Order of two Bloch levels at Z in a tetragonal lattice with space group P4₂/nmc

A particle in the infinite continuum has H = −∇² + V, with

V = −2.5 C₁ + C₂
C₁ = cos 2x cos z − cos 2y cos z
C₂ = sin x sin 2z + sin y sin 2z

The coordinates are the phases bᵢ·r of the cell's reciprocal basis, so ∇² = ∂x² + ∂y² + 1.5∂z², with energies in units of ħ²b₁²/2m. Reciprocal vectors G = (h, j, l) have integer entries, and |G|² = h² + j² + 1.5l².

At Bloch vector k = (0, 0, 1/2), sector A is even under (x, y, z) → (−x + π, y, z) and (−y, −x, −z + π). Sector B is even under (x, −y + π, z), and odd under (x + π, y + π, −z) and (−x + π, y, z). Bound their lowest levels, E_A and E_B, and Δ = E_B − E_A.

Bounds are rounded outwards (lower ones down, upper ones up), and each term in a sum's upper bound is rounded up. Percentages, and bounds on Δ for this V, come from the printed numbers.

Term by term V ≥ −(2.5×2 + 1×2) = −7, and subdividing the cell proves V ≥ v = −5.37.

Sector A has symmetrized waves of kinetic energy 0.375, 1.375, 1.375, …, of which nine are needed.

function | kinetic energy t | mean square
f₁ = cos(z/2) + sin(z/2) | 0.375 | 1
f₂ = cos 2x cos(z/2) + cos 2y sin(z/2) | 4.375 | 1/2
f₃ = cos 2x sin(z/2) + cos 2y cos(z/2) | 4.375 | 1/2
f₄ = sin x sin(3z/2) + sin y cos(3z/2) | 4.375 | 1/2
f₅ = sin x cos(3z/2) + sin y sin(3z/2) | 4.375 | 1/2
f₆ = cos 2x cos(3z/2) − cos 2y sin(3z/2) | 7.375 | 1/2
f₇ = cos 2x sin(3z/2) − cos 2y cos(3z/2) | 7.375 | 1/2
f₈ = sin x sin(5z/2) − sin y cos(5z/2) | 10.375 | 1/2
f₉ = sin x cos(5z/2) − sin y sin(5z/2) | 10.375 | 1/2

C₁f₁ = (1/2) f₂ − (1/2) f₃ + (1/2) f₆ + (1/2) f₇
C₂f₁ = (1/2) f₄ + (1/2) f₅ + (1/2) f₈ − (1/2) f₉
Vf₁ = −1.25 f₂ + 1.25 f₃ + 0.5 f₄ + 0.5 f₅ − 1.25 f₆ − 1.25 f₇ + 0.5 f₈ − 0.5 f₉

So f₁ has energy θ = 0.375, and squared couplings (after normalization) w₂ = 1.25²/2 = 0.78125, w₃ = 1.25²/2 = 0.78125, w₄ = 0.5²/2 = 0.125, w₅ = 0.5²/2 = 0.125, w₆ = 1.25²/2 = 0.78125, w₇ = 1.25²/2 = 0.78125, w₈ = 0.5²/2 = 0.125 and w₉ = 0.5²/2 = 0.125. W = V − v is nonnegative with mean 5.37 in f₁, so Cauchy–Schwarz gives W ≥ |Wf₁⟩⟨Wf₁|/⟨f₁, Wf₁⟩ (Aronszajn). This rank-one term lifts the lowest level of −∇² + v from −4.995 to at least E, for any E between that and the next level, −3.995, at which Σ w/(t + v − E) ≤ 5.37²/(E + 4.995) − 5.37. At E = −4 the left side is 1.8125/3.005 + 1.5625/6.005 + 0.25/9.005 ≤ 0.604 + 0.261 + 0.028 = 0.893 and the right is at least 23.611, so E_A ≥ −4. V averages 0 in f₂, so f₁ + u f₂ has energy (0.375 − 1.25 u + 2.1875 u²)/(1 + 0.5 u²), and u = 0.3 gives E_A ≤ 0.19.

Sector B starts at t = 1.375, 2.375, 4.375, …, of which ten are needed.

function | t | mean square
g₁ = cos x cos(z/2) | 1.375 | 1/4
g₂ = cos x cos(3z/2) | 4.375 | 1/4
g₃ = cos x cos 2y cos(z/2) | 5.375 | 1/8
g₄ = cos x sin y sin(3z/2) | 5.375 | 1/8
g₅ = sin 2x sin(3z/2) | 7.375 | 1/4
g₆ = cos x cos 2y cos(3z/2) | 8.375 | 1/8
g₇ = cos 3x cos(z/2) | 9.375 | 1/4
g₈ = cos x sin y sin(5z/2) | 11.375 | 1/8
g₉ = cos 3x cos(3z/2) | 12.375 | 1/4
g₁₀ = sin 2x sin(5z/2) | 13.375 | 1/4

C₁g₁ = (1/4) g₁ + (1/4) g₂ − (1/2) g₃ − (1/2) g₆ + (1/4) g₇ + (1/4) g₉
C₂g₁ = (1/2) g₄ + (1/4) g₅ + (1/2) g₈ + (1/4) g₁₀
Vg₁ = −0.625 g₁ − 0.625 g₂ + 1.25 g₃ + 0.5 g₄ + 0.25 g₅ + 1.25 g₆ − 0.625 g₇ + 0.5 g₈ − 0.625 g₉ + 0.25 g₁₀

Here θ = 1.375 − 0.625 = 0.75, and w₂ = 0.625² = 0.390625, w₃ = 1.25²/2 = 0.78125, w₄ = 0.5²/2 = 0.125, w₅ = 0.25² = 0.0625, w₆ = 1.25²/2 = 0.78125, w₇ = 0.625² = 0.390625, w₈ = 0.5²/2 = 0.125, w₉ = 0.625² = 0.390625 and w₁₀ = 0.25² = 0.0625. Now W has mean 4.745, and E = −3 lies between −3.995 and −2.995. The sum is 0.390625/2.005 + 0.90625/3.005 + 0.0625/5.005 + 0.78125/6.005 + 0.390625/7.005 + 0.125/9.005 + 0.390625/10.005 + 0.0625/11.005 ≤ 0.195 + 0.302 + 0.013 + 0.131 + 0.056 + 0.014 + 0.040 + 0.006 = 0.757, against 4.745²/0.995 − 4.745 ≥ 17.883, so E_B ≥ −3. V averages −0.625 in g₃, so g₁ + u g₃ has energy (0.75 + 1.25 u + 2.375 u²)/(1 + 0.5 u²), and u = −0.3 gives E_B ≤ 0.57.

So far −3.19 ≤ Δ ≤ 4.57, which leaves the order open. Now let P project on a sector's n functions of least kinetic energy, listed above or not. Ritz's upper bound ignores the rest. Schur's lower bound keeps the couplings to them, but lowers V to −5.37 among them. Aronszajn's lowers W = V + 5.37 ≥ 0 to WP(PWP)⁻¹PW, and also bounds the second level, which Temple's inequality needs.

sector | n | Ritz (upper) | Schur | Aronszajn | Temple | (upper − best lower)/splitting | time
A | 1 | 0.38 | −4.00 | −4.00 | no bound | 963% | 4 ms
A | 3 | 0.38 | −3.00 | −3.00 | no bound | 743% | 4 ms
A | 9 | −0.07 | −1.06 | −0.77 | no bound | 154% | 4 ms
A | 20 | −0.315 | −0.414 | −0.404 | −2.367 | 20% | 6 ms
A | 47 | −0.3666 | −0.3736 | −0.3732 | −0.6313 | 1.5% | 10 ms
A | 112 | −0.371977 | −0.372031 | −0.372029 | −0.376139 | 0.011% | 28 ms
A | 248 | −0.37202401 | −0.37202408 | −0.37202408 | −0.37203219 | 1.5×10⁻⁵% | 0.1 s
B | 1 | 0.75 | −3.00 | −3.00 | no bound | 824% | 3 ms
B | 4 | 0.65 | −1.06 | −0.74 | no bound | 306% | 2 ms
B | 11 | 0.23 | −0.04 | −0.01 | −0.40 | 53% | 3 ms
B | 25 | 0.099 | 0.077 | 0.079 | −0.002 | 4.4% | 4 ms
B | 59 | 0.08361 | 0.08279 | 0.08282 | 0.07627 | 0.17% | 8 ms
B | 131 | 0.0829291 | 0.0829240 | 0.0829241 | 0.0828478 | 0.0011% | 29 ms

Hence 0.45494811 ≤ Δ ≤ 0.45495318, and A is lower. Among all the levels at this k (uncertified), E_A is shared by bands 1 and 2 and E_B is shared by bands 5 and 6.

First-order perturbation theory gives Δ = 0.375. Second order gives 0.375 − 1.8125/4 − 1.5625/7 − 0.25/10 ≈ −0.326 for A, which is provably too high, by about 10% of |Δ|. For B it gives 0.75 − 0.390625/3 − 0.90625/4 − 0.0625/6 − 0.78125/7 − 0.390625/8 − 0.125/10 − 0.390625/11 − 0.0625/12 ≈ 0.169, which is provably too high, by about 19% of |Δ|.

With λV in place of V, the two unrounded second-order sums predict Δ ≈ 1 − 0.625 λ + 0.120497 λ².

λ | predicted | certified Δ
−1 | 1.75 | [0.825, 0.826]
0.25 | 0.851 | [0.849, 0.850]
0.5 | 0.718 | [0.708, 0.709]
1 | 0.495 | [0.454, 0.455]
2 | 0.232 | [0.166, 0.167]
4 | 0.428 | [0.0296, 0.0298]